Width of the first band of the optical superlattice 10 cos 2x − 12 cos 8x

An atom on the infinite line has H = −d²/dx² + V with V = 10 cos 2x − 12 cos 8x, of period π, in recoil units. Bound the width of band 1, counting the lowest as 1.

Bounds are rounded outwards (lower ones down, upper ones up). Percentages, and bounds on the width for this V, come from the printed numbers.

V is even, so by Floquet theory gap n lies between the levels aₙ and bₙ that grow out of cos nx and sin nx. Band 1 runs from a₀ to min(a₁, b₁), and bounding all three as below shows that these are a₀ and b₁. Adding the amplitudes gives V ≥ v = −22.

a₀ is the lowest level among 1, cos 2x, cos 4x, …, where
V × 1 = 10 cos 2x − 12 cos 8x
V cos 2x = 5 + 5 cos 4x − 6 cos 6x − 6 cos 10x
V cos 4x = 5 cos 2x − 6 cos 4x + 5 cos 6x − 6 cos 12x
V cos 6x = −6 cos 2x + 5 cos 4x + 5 cos 8x − 6 cos 14x
V cos 8x = −6 + 5 cos 6x + 5 cos 10x − 6 cos 16x
Twice the mean of f(H − E)g, for f and g up to cos 8x, is the matrix

  [−2E, 10, 0, 0, −12]
  [10, 4 − E, 5, −6, 0]
  [0, 5, 10 − E, 5, 0]
  [0, −6, 5, 36 − E, 5]
  [−12, 0, 0, 5, 64 − E]

At E = −7.17 its pivots in Gaussian elimination (exact in sign) are 14.3, 4.20, 11.2, 21.4 and −0.407. As one is negative, min–max gives a₀ < −7.17. On the omitted waves H − E ≥ q² + v − E, where q ≥ 10 is the wave number. So the Schur complement is at least the matrix minus Σ uuᵀ/(q² + v − E), with u each wave's column of couplings. For the lower bound take E = −7.41:

omitted | u | denominator
cos 10x | (0, −6, 0, 0, 5) | 100 − 22 + 7.41 = 85.41
cos 12x | (0, 0, −6, 0, 0) | 144 − 22 + 7.41 = 129.41
cos 14x | (0, 0, 0, −6, 0) | 196 − 22 + 7.41 = 181.41
cos 16x | (0, 0, 0, 0, −6) | 256 − 22 + 7.41 = 241.41

The entries that change are
(2, 2): 11.41 − 36/85.41 ≈ 10.9885
(2, 5): 0 + 30/85.41 ≈ 0.3512
(3, 3): 17.41 − 36/129.41 ≈ 17.1318
(4, 4): 43.41 − 36/181.41 ≈ 43.2116
(5, 5): 71.41 − 25/85.41 − 36/241.41 ≈ 70.9682

The pivots become 14.8, 4.24, 11.2, 21.7 and 0.425. As none is negative, a₀ ≥ −7.41.

b₁ is the lowest level among sin x, sin 3x, sin 5x, …, where
V sin x = −5 sin x + 5 sin 3x + 6 sin 7x − 6 sin 9x
V sin 3x = 5 sin x + 11 sin 5x − 6 sin 11x
V sin 5x = 11 sin 3x + 5 sin 7x − 6 sin 13x
V sin 7x = 6 sin x + 5 sin 5x + 5 sin 9x − 6 sin 15x
V sin 9x = −6 sin x + 5 sin 7x + 5 sin 11x − 6 sin 17x
Up to sin 9x the matrix is

  [−4 − E, 5, 0, 6, −6]
  [5, 9 − E, 11, 0, 0]
  [0, 11, 25 − E, 5, 0]
  [6, 0, 5, 49 − E, 5]
  [−6, 0, 0, 5, 81 − E]

At E = −7.29 its pivots are 3.29, 8.69, 18.4, 20.9 and −1.19. As one is negative, b₁ < −7.29. For the lower bound take E = −7.37:

omitted | u | denominator
sin 11x | (0, −6, 0, 0, 5) | 121 − 22 + 7.37 = 106.37
sin 13x | (0, 0, −6, 0, 0) | 169 − 22 + 7.37 = 154.37
sin 15x | (0, 0, 0, −6, 0) | 225 − 22 + 7.37 = 210.37
sin 17x | (0, 0, 0, 0, −6) | 289 − 22 + 7.37 = 274.37

The entries that change are
(2, 2): 16.37 − 36/106.37 ≈ 16.03156
(2, 5): 0 + 30/106.37 ≈ 0.28203
(3, 3): 32.37 − 36/154.37 ≈ 32.13679
(4, 4): 56.37 − 36/210.37 ≈ 56.19887
(5, 5): 88.37 − 25/106.37 − 36/274.37 ≈ 88.00376

The pivots become 3.37, 8.61, 18.1, 21.5 and 0.357. As none is negative, b₁ ≥ −7.37.

So −0.2 ≤ b₁ − a₀ ≤ 0.12, which gives no useful lower bound on the width. With other numbers of waves in each sector:

waves | a₀ | b₁ | uncertainty/width | time
1 | [−21, 1] | [−16, −3] | 5.7×10⁵% | 8 ms
2 | [−10.0, −5.3] | [−9.0, −5.7] | 1.3×10⁵% | 9 ms
3 | [−8.1, −5.9] | [−7.9, −6.2] | 6.4×10⁴% | 3 ms
4 | [−7.7, −6.5] | [−7.49, −6.88] | 3.0×10⁴% | 9 ms
5 | [−7.41, −7.17] | [−7.369, −7.295] | 5134% | 14 ms
6 | [−7.367, −7.343] | [−7.3583, −7.3489] | 546% | 20 ms
7 | [−7.3640, −7.3588] | [−7.3577, −7.3545] | 137% | 10 ms
8 | [−7.3637, −7.3619] | [−7.35749, −7.35676] | 41% | 15 ms
9 | [−7.36357, −7.36334] | [−7.357444, −7.357389] | 4.7% | 5 ms
10 | [−7.363558, −7.363544] | [−7.3574409, −7.3574369] | 0.29% | 13 ms
11 | [−7.3635569, −7.3635551] | [−7.35744071, −7.35743985] | 0.043% | 13 ms
12 | [−7.36355678, −7.36355638] | [−7.35744069, −7.35744054] | 0.0090% | 25 ms
13 | [−7.36355677, −7.36355673] | [−7.35744069, −7.35744067] | 0.00098% | 18 ms

The width therefore lies in [0.00611604, 0.00611610], about 0.61% of the free value 1 − 0. Against b₁ ≈ −7.35744, the upper bound from five waves, −7.29541, is 0.06203 too high and the lower one, −7.36829, is 0.01085 too low. Using the smallest denominator throughout would leave it 0.01646 too low. Aronszajn's projection of V − v on the same waves leaves it 0.00675 too low.

A band's Wannier function is centred on x = 0 if its two edges have the same parity, and on π/2 otherwise (Kohn, Zak). Certified with up to 24 waves, and rounded outwards:

band | bottom | top | centre
1 | a₀ ≥ −7.3636 | b₁ ≤ −7.3574 | π/2
2 | a₁ ≥ 1.3696 | b₂ ≤ 1.6911 | π/2
3 | a₂ ≥ 4.3742 | b₃ ≤ 5.1348 | π/2

Changing one amplitude:

amplitude of cos 8x | width of band 1
12 | [0.00943, 0.00944]
0 | [0.00996, 0.00997]
−6 | [0.00835, 0.00836]
−12 | [0.00611, 0.00612]
−24 | [0.00232, 0.00233]
−36 | [0.000665, 0.000666]